Zero-point energy of ClNC with the exact kinetic energy

In ClNC, let ρ₁ and ρ₂ be the vectors from the central N to Cl and C, in units of 1.623 and 1.173 Å, and θ the angle between them. Put uᵢ = 1/|ρᵢ|, zᵢ = 1 − uᵢ and d = cos θ + 1. With the commonest isotopes and the centre of mass removed, in cm⁻¹,

H = −0.183∇₁² − 1.021∇₂² − (0.676∇₁ + 0.9354∇₂)² + V₁ + V₂ + (0.183u₁² + 1.021u₂²)(7140d − 1710d²) + W,
V₁ = 313000z₁² − 496000z₁³ + 40000000z₁⁶,
V₂ = 565000z₂² − 456000z₂³ + 4000000z₂⁶,
W = −11000z₁z₂.

The potential was fitted to B3LYP/def2-TZVPP gradients near equilibrium, except for the sixth powers, which were added to keep each Vᵢ above most of its quadratic term. The bend had its last coefficient reduced in size, to leave it one minimum. The rounded numbers define H. Bound the lowest of its levels E₀ ≤ E₁ ≤ … with zero angular momentum. All claims are about this model, not about experiment.

Bounds, including any figure marked "at least", are rounded outwards (lower ones down, upper ones up), and the coefficients of inequalities in the safe direction. Gaps and percentages come from the printed bounds.

Three steps lead to a solvable operator below H. The term with the sum of gradients is the central N atom's kinetic energy, which is nonnegative and is dropped. By Sturm's theorem V₁ ≥ 258000z₁² and V₂ ≥ 460000z₂². And completing squares, −11000z₁z₂ ≥ −7320z₁² − 4140z₂².

At zero angular momentum ψ depends only on the lengths ρᵢ and on c = cos θ, and on ρ₁ρ₂ψ each −∇ᵢ² acts as −∂²/∂ρᵢ² + uᵢ²L², with L² = −∂_c(1 − c²)∂_c. What is left therefore separates, since both bonds see the same angular operator L² + 7140d − 1710d². Its lowest levels λ are at least 118.75, 355.3 and 589.37, as found in Legendre polynomials with the potential among high degrees replaced by its minimum.

Each bond is then a Kratzer problem k(−∂²/∂ρ² + λu²) + Dz², with levels D(1 − g/n²) for g = D/k and n = v + ½ + √(g + λ + ¼), v = 0, 1, …. For N–Cl, k = 0.183 and D = 258000 − 7320 = 250680, so g ≈ 1369840 and the lowest has n − √g ≈ 0.550836 and an energy of at least 235.79. For N–C, k = 1.021 and D = 460000 − 4140 = 455860, so g ≈ 446484 and the lowest has n − √g ≈ 0.589040 and an energy of at least 802.65. Adding the two bonds' energies at the same λ, for quanta (v₁, v₂, angular), gives E₀ ≥ 1038.44 from (0, 0, 0), E₁ ≥ 1322.38 from (0, 0, 1), E₂ ≥ 1465.65 from (1, 0, 0) and E₃ ≥ 1603.08 from (0, 0, 2) (200 ms).

That bound on E₀ is 637 under the best upper bound below, or 38% of E₀. In the best trial state below (uncertified), the central atom's kinetic energy accounts for 412 of it, the lowered stretching curves for 126 and the cross terms for 11; the other 88 is gained by relaxing the state.

Temple's inequality needs a bound on E₁ above E₀ ≈ 1675.7, and 1322.38 is below it. Call the separable operator H₀. The levels of H₀ + t(H − H₀) rise with t, so a lower bound at one t holds at all larger t, and for H. If at some t a level's Ritz value is under the known bound on the next, Lehmann's method bounds that level and all lower ones from below. Starting from the separable state (1, 0, 2), with 520 functions (19 s):

t | known | Ritz value of the level beneath, at this t | new bounds
0.06 | E₇ ≥ 2030.07 | 2004.2 | E₆ ≥ 2004.1, E₅ ≥ 1978.5
0.12 | E₅ ≥ 1978.5 | 1937.2 | E₄ ≥ 1937.2
0.24 | E₄ ≥ 1937.2 | 1906.3 | E₃ ≥ 1906.3
0.38 | E₃ ≥ 1906.3 | 1888.9 | E₂ ≥ 1888.9
0.6 | E₂ ≥ 1888.9 | 1870.3 | E₁ ≥ 1870.3

Now take ρ₁^700.3 exp(−699ρ₁) ρ₂^546.8 exp(−546ρ₂) (1 − cos θ)^68 times a polynomial in ρ₁, ρ₂ and cos θ. All integrals are rational multiples of its norm (2.7 s). The Ritz energy ε is an upper bound, and with E₁ ≥ 1870.3 and the variance σ², Temple's lower bound is ε − σ²/(1870.3 − ε), provided that the denominator is positive.

degree | functions | ε | σ² | Temple's bound | gap/E₀
0 | 1 | 1731 | 143400 | 701 | 61%
2 | 10 | 1679 | 12510 | 1613 | 3.9%
4 | 35 | 1675.9 | 957.7 | 1670.9 | 0.30%
6 | 84 | 1675.69 | 75.13 | 1675.30 | 0.023%
8 | 165 | 1675.676 | 5.992 | 1675.645 | 0.0019%
10 | 286 | 1675.6752 | 0.4447 | 1675.6728 | 0.00014%

So 1675.6728 ≤ E₀ ≤ 1675.6752 for ClNC. The harmonic frequencies of this H are 2148.32, 706.17, 255.63 and 255.63, and half their sum, 1682.875, is too high by at least 7.1. The best state has ⟨z₁⟩ = 0.00311, ⟨z₂⟩ = 0.00326 and ⟨d⟩ = 0.015, uncertified.

Gaps and ratios use the printed bounds unless stated. Intermediate decimals and uncertified values are each rounded from full precision, but the half sum and the gain from relaxing use the printed ones. The final lower bound is the row of degree 10.